A correlation in the hard-core lattice gas on the bilayer honeycomb lattice with two types of bond

The infinite bilayer honeycomb lattice has sites A, B, C and D in each cell (x,y). With a bare letter meaning cell 0, the bonds of type 1 are the translates of A–C, A–C(−1,0), A–C(0,−1), B–D, B–D(−1,0) and B–D(0,−1); those of type 2 are the translates of A–B and C–D. Each site holds n = 0 or 1 particles. The Boltzmann weight has a factor (1 − nᵢnⱼ) for each bond of type 1, 2^(nᵢnⱼ) for each bond of type 2 and (2/3)^nᵢ for each site. Bound ⟨nᵢnⱼ⟩ on sites A and B, averaged over the lattice's symmetries, in any periodic Gibbs state.

Bounds are rounded outwards (lower ones down, upper ones up), and the gaps between them come from the printed numbers.

Averaging over lattice symmetries keeps a state Gibbs. In a Gibbs state any finite set of free sites has Boltzmann probabilities given its boundary (the Dobrushin–Lanford–Ruelle equations), but the boundary's distribution is unknown. So any quantity's average lies between its least and greatest conditional mean, and terms that average to zero by symmetry may be added to it first. The tables give these conditional means, with one boundary state for each distinct row of means, and in each ⟨X⟩ is the wanted average. Boundary states that break an exclusion, or leave the free sites no allowed state, cannot occur and are left out.

Let site 0 = A be free, with the boundary 1 = C, 2 = C(−1,0), 3 = C(0,−1), 4 = B. Take X = n₀n₄, Y = n₀, V = n₄ and W = (n₁ + n₂ + n₃ + n₄)/4. By symmetry ⟨Y⟩ = ⟨V⟩ and ⟨Y⟩ = ⟨W⟩.
boundary | odds 0:1 | X | Y | V | W | X + (5/7)(Y − V) − (1/4)(Y − W)
0000 | 3:2 | 0 | 2/5 | 0 | 0 | 0.186
0001 | 3:4 | 4/7 | 4/7 | 1 | 1/4 | 0.185
0010 | 1:0 | 0 | 0 | 0 | 1/4 | 0.063
0011 | 1:0 | 0 | 0 | 1 | 1/2 | −0.589
0110 | 1:0 | 0 | 0 | 0 | 1/2 | 0.125
0111 | 1:0 | 0 | 0 | 1 | 3/4 | −0.527
1110 | 1:0 | 0 | 0 | 0 | 3/4 | 3/16
1111 | 1:0 | 0 | 0 | 1 | 1 | −0.464
X is least at 0000, 0010 and five other rows, so ⟨X⟩ ≥ 0. X + (5/7)(Y − V) − (1/4)(Y − W) is greatest at 1110, so ⟨X⟩ ≤ 3/16.

Let sites 0 = C(−1,0) and 1 = A be free, with the boundary 2 = A(−1,0), 3 = A(−1,1), 4 = D(−1,0), 5 = C, 6 = C(0,−1), 7 = B. Take X = (n₀n₄ + n₁n₇)/2, Y = (n₀ + n₁)/2 and V = (n₄ + n₇)/2. By symmetry ⟨Y⟩ = ⟨V⟩.
boundary | odds 00:01:10 | X | Y | V | X + (4/7)(Y − V)
000000 | 3:2:2 | 0 | 2/7 | 0 | 8/49
000001 | 3:4:2 | 2/9 | 1/3 | 1/2 | 0.127
000010 | 3:0:2 | 0 | 1/5 | 0 | 0.114
000011 | 3:0:2 | 0 | 1/5 | 1/2 | −0.171
001010 | 3:0:4 | 2/7 | 2/7 | 1/2 | 8/49
010010 | 1:0:0 | 0 | 0 | 0 | 0
010011 | 1:0:0 | 0 | 0 | 1/2 | −0.286
X is least at 000000, 000010 and three other rows, so ⟨X⟩ ≥ 0. X + (4/7)(Y − V) is greatest at 000000 and 001010, so ⟨X⟩ ≤ 8/49.

Let sites 0 = C(−1,0), 1 = A and 2 = B be free, with the boundary 3 = A(−1,0), 4 = A(−1,1), 5 = D(−1,0), 6 = C, 7 = C(0,−1), 8 = D, 9 = D(0,−1). Take X = n₀n₅, Y = n₁n₂, V = n₀ and W = n₂. By symmetry ⟨X⟩ = ⟨Y⟩ and ⟨V⟩ = ⟨W⟩.
boundary | odds 000:001:010:011:100:101 | X | Y | V | W | X − (X − Y) | X − (10/9)(X − Y) + (3/8)(V − W)
0000000 | 9:6:6:8:6:4 | 0 | 8/39 | 10/39 | 6/13 | 0.205 | 53/351
0000001 | 3:0:2:0:2:0 | 0 | 0 | 2/7 | 0 | 0 | 0.107
0000100 | 9:6:0:0:6:4 | 0 | 0 | 2/5 | 2/5 | 0 | 0
0000101 | 3:0:0:0:2:0 | 0 | 0 | 2/5 | 0 | 0 | 0.150
0010000 | 3:0:2:0:4:0 | 4/9 | 0 | 4/9 | 0 | 0 | 0.117
0010100 | 3:0:0:0:4:0 | 4/7 | 0 | 4/7 | 0 | 0 | 0.1508
0100000 | 9:6:6:8:0:0 | 0 | 8/29 | 0 | 14/29 | 0.276 | 0.125
0100001 | 3:0:2:0:0:0 | 0 | 0 | 0 | 0 | 0 | 0
0100100 | 3:2:0:0:0:0 | 0 | 0 | 0 | 2/5 | 0 | −0.150
X − (X − Y) is least at 0000001, 0000100 and five other rows, so ⟨X⟩ ≥ 0. X − (10/9)(X − Y) + (3/8)(V − W) is greatest at 0000000, so ⟨X⟩ ≤ 53/351.

Using every such identity gives a linear program for the boundary states' probabilities. Each row below adds one set of free sites, which replaces any that it contains. Gaps are relative to |⟨nᵢnⱼ⟩|, which is 0.0870 at the last row's midpoint.
region added | unknowns | ⟨nᵢnⱼ⟩ ≥ | ⟨nᵢnⱼ⟩ ≤ | gap | time
each single site | 8 | 0.000 | 0.187 | 215% | 0.01 s
A, B | 13 | 0.000 | 0.164 | 189% | <0.01 s
C(−1,0), A | 30 | 0.049 | 0.151 | 117% | 0.02 s
C(−1,0), A, B | 72 | 0.049 | 0.106 | 66% | 0.03 s
C(0,−1), A(1,−1), A | 164 | 0.049 | 0.106 | 66% | 0.1 s
C(−1,0), D(−1,0), A, B | 138 | 0.049 | 0.106 | 66% | 0.07 s
C(0,−1), D(0,−1), A(1,−1), A, B | 512 | 0.073 | 0.105 | 37% | 1 s
C(0,−1), D(0,−1), A(1,−1), B(1,−1), A, B | 288 | 0.073 | 0.105 | 37% | 0.2 s
A, B, C, D, A(1,0), A(0,1), B(0,1) | 1,056 | 0.076 | 0.105 | 33% | 6 s
C(0,−1), D(0,−1), A(1,−1), A, B, C, D, A(1,0) | 2,144 | 0.077 | 0.097 | 23% | 58 s

In row 7, the range is [0.000, 0.276] from one region and its own symmetries alone, [0.040, 0.131] with identities between single sites and [0.063, 0.107] with some of those between pairs. With the weight 2^(nᵢnⱼ) changed to w^(nᵢnⱼ), row 7 gives [0.049, 0.067] at w = 5/4, [0.058, 0.080] at w = 3/2, [0.100, 0.150] at w = 3 and [0.140, 0.220] at w = 5.